Quantum Max Cut on a 4-regular graph with 10 vertices and 20 edges

On 10 qubits, hᵢⱼ = (1 − SWAPᵢⱼ)/2 projects on a singlet. Bound the top eigenvalue λ of Σ hᵢⱼ over the 20 edges 1–2, 1–3, 1–5, 1–8, 2–3, 2–4, 2–9, 3–4, 3–7, 4–5, 4–7, 5–6, 5–10, 6–7, 6–9, 6–10, 7–8, 8–9, 8–10, 9–10.

Bounds are rounded outwards (lower ones down, upper ones up). Percentages come from the printed bounds, and the share of λ that the matching achieves is rounded down.

Any state's score bounds λ from below. A maximum cut, {1,4,7,9,10} | {2,3,5,6,8}, misses 2–3, 4–7, 5–6, 9–10, and scores 16/2 as a product state. Singlets on the matching 1–8, 2–9, 3–4, 5–10, 6–7 leave 1/4 on the other edges, and score 5 + 15/4 = 8.75.

From above, a star of d edges has Σh ≤ (d+1)/2, so the positive parts of 2⟨h⟩ − 1 form a fractional matching. Its dual, yᵢ + yⱼ ≥ 1 with y = 1/2 on every vertex, gives λ ≤ (20 + 5)/2 = 12.5.

Squares of Hermitian operators are nonnegative, and expand by h² = h and {hᵢⱼ, hᵢₖ} = (hᵢⱼ + hᵢₖ − hⱼₖ)/2. Images are under (1 8)(2 9)(3 10)(4 6)(5 7).
  (7 − 2h₁,₂ − 4h₁,₃ − 3(h₁,₅ + h₁,₈))² = 49 − 14h₁,₂ − 24h₁,₃ − 19.5(h₁,₅ + h₁,₈) − 4h₂,₃ − 3(h₂,₅ + h₂,₈) − 6(h₃,₅ + h₃,₈) − 4.5h₅,₈, weight 6, 2 images
  (6 − 2h₁,₂ − 3(h₂,₃ + h₂,₄ + h₂,₉))² = 36 − 11h₁,₂ − 15(h₂,₃ + h₂,₄ + h₂,₉) − 3(h₁,₃ + h₁,₄ + h₁,₉) − 4.5(h₃,₄ + h₃,₉ + h₄,₉), weight 8, 2 images
  (6 − 3(h₂,₄ + h₃,₄) − 2(h₄,₅ + h₄,₇))² = 36 − 16.5(h₂,₄ + h₃,₄) − 12(h₄,₅ + h₄,₇) − 4.5h₂,₃ − 3(h₂,₅ + h₂,₇ + h₃,₅ + h₃,₇) − 2h₅,₇, weight 7, 2 images
  (8 − 3h₁,₅ − 4(h₄,₅ + h₅,₁₀) − 2h₅,₆)² = 64 − 24h₁,₅ − 30(h₄,₅ + h₅,₁₀) − 17h₅,₆ − 6(h₁,₄ + h₁,₁₀) − 3h₁,₆ − 4(h₄,₆ + h₆,₁₀) − 8h₄,₁₀, weight 5, 2 images
  (3 − 2(h₁,₂ + h₁,₃ + h₂,₃))² = 9 − 6(h₁,₂ + h₁,₃ + h₂,₃), weight 11, 2 images
  (3 − 2(h₃,₄ + h₃,₇ + h₄,₇))² = 9 − 6(h₃,₄ + h₃,₇ + h₄,₇), weight 11, 2 images
The weighted sum is ≥ 0, with constant 2×6×49 + 2×8×36 + 2×7×36 + 2×5×64 + 2×11×9 + 2×11×9 = 2704. Dropping non-edges, each coefficient of −h should reach 237:
  1–2, 8–9: 6×14 + 8×11 + 11×6 = 238
  1–3, 8–10: 6×24 + 8×3 + 11×6 = 234, short by 3 each
  1–5, 7–8: 6×19.5 + 5×24 = 237
  1–8: 2×6×19.5 = 234, short by 3
  2–3, 9–10: 6×4 + 8×15 + 7×4.5 + 11×6 = 241.5
  2–4, 6–9: 8×15 + 7×16.5 = 235.5, short by 1.5 each
  2–9: 2×8×15 = 240
  3–4, 6–10: 8×4.5 + 7×16.5 + 5×4 + 11×6 = 237.5
  3–7, 5–10: 7×3 + 5×30 + 11×6 = 237
  4–5, 6–7: 7×12 + 5×30 = 234, short by 3 each
  4–7, 5–6: 7×12 + 5×17 + 11×6 = 235, short by 2 each
Since h ≤ 1, λ ≤ (2704 + 22)/237 < 11.5022.

Diagonalization certifies 10.39824 ≤ λ ≤ 10.39825. Measured from the lower end, the stars are 20% off and these squares 11%. At level k of a hierarchy, a semidefinite program finds the best sum of squares of degree-k polynomials in Paulis or swaps:
  Pauli level 1 (25 moments): λ ≤ 14.0955, 36% off
  swap level 1 (355 moments, 0.1 s): λ ≤ 10.6433, 2.4% off
  Pauli level 2 (355 moments, 0.2 s): λ ≤ 10.4813, 0.80% off
  swap level 1 plus products of two edges (1886 moments, 8 s): λ ≤ 10.39825, <0.001% off

Uncertified ⟨h⟩ at swap level 1 (in brackets, the top eigenstate), for one edge of each symmetry class: 0.52 (0.59) on 1–2, 0.62 (0.62) on 1–3, 0.59 (0.60) on 1–5, 0.59 (0.58) on 1–8, 0.25 (0.07) on 2–3, 0.61 (0.61) on 2–4, 0.69 (0.70) on 2–9, 0.51 (0.59) on 3–4, 0.61 (0.62) on 3–7, 0.68 (0.71) on 4–5, 0.30 (0.15) on 4–7. The relaxation puts 4.039 on the 10 pairs within {1…5}, where a total spin ≥ 1/2 allows (5 − 1)(5 + 3)/8 = 4. That constraint with its symmetry images gives 10.6360, closing 3% of the gap.

Total spin 5 scores 0. For each lower total spin S, the top eigenvalue, and its bound from swap level 1 with ⟨hS²⟩ = S(S+1)⟨h⟩ imposed:
  S = 4, irrep [9,1], dimension 10 − 1 = 9: 3.327; bound 3.429
  S = 3, irrep [8,2], dimension 45 − 10 = 35: 6.140; bound 6.412
  S = 2, irrep [7,3], dimension 120 − 45 = 75: 8.321; bound 8.625
  S = 1, irrep [6,4], dimension 210 − 120 = 90: 9.793; bound 10.042
  S = 0, irrep [5,5], dimension 252 − 210 = 42: 10.398; bound 10.613
Only S = 0 has a bound reaching λ.

By the printed squares alone, the matching achieves 8.75/11.5022 ≥ 76.0% of λ.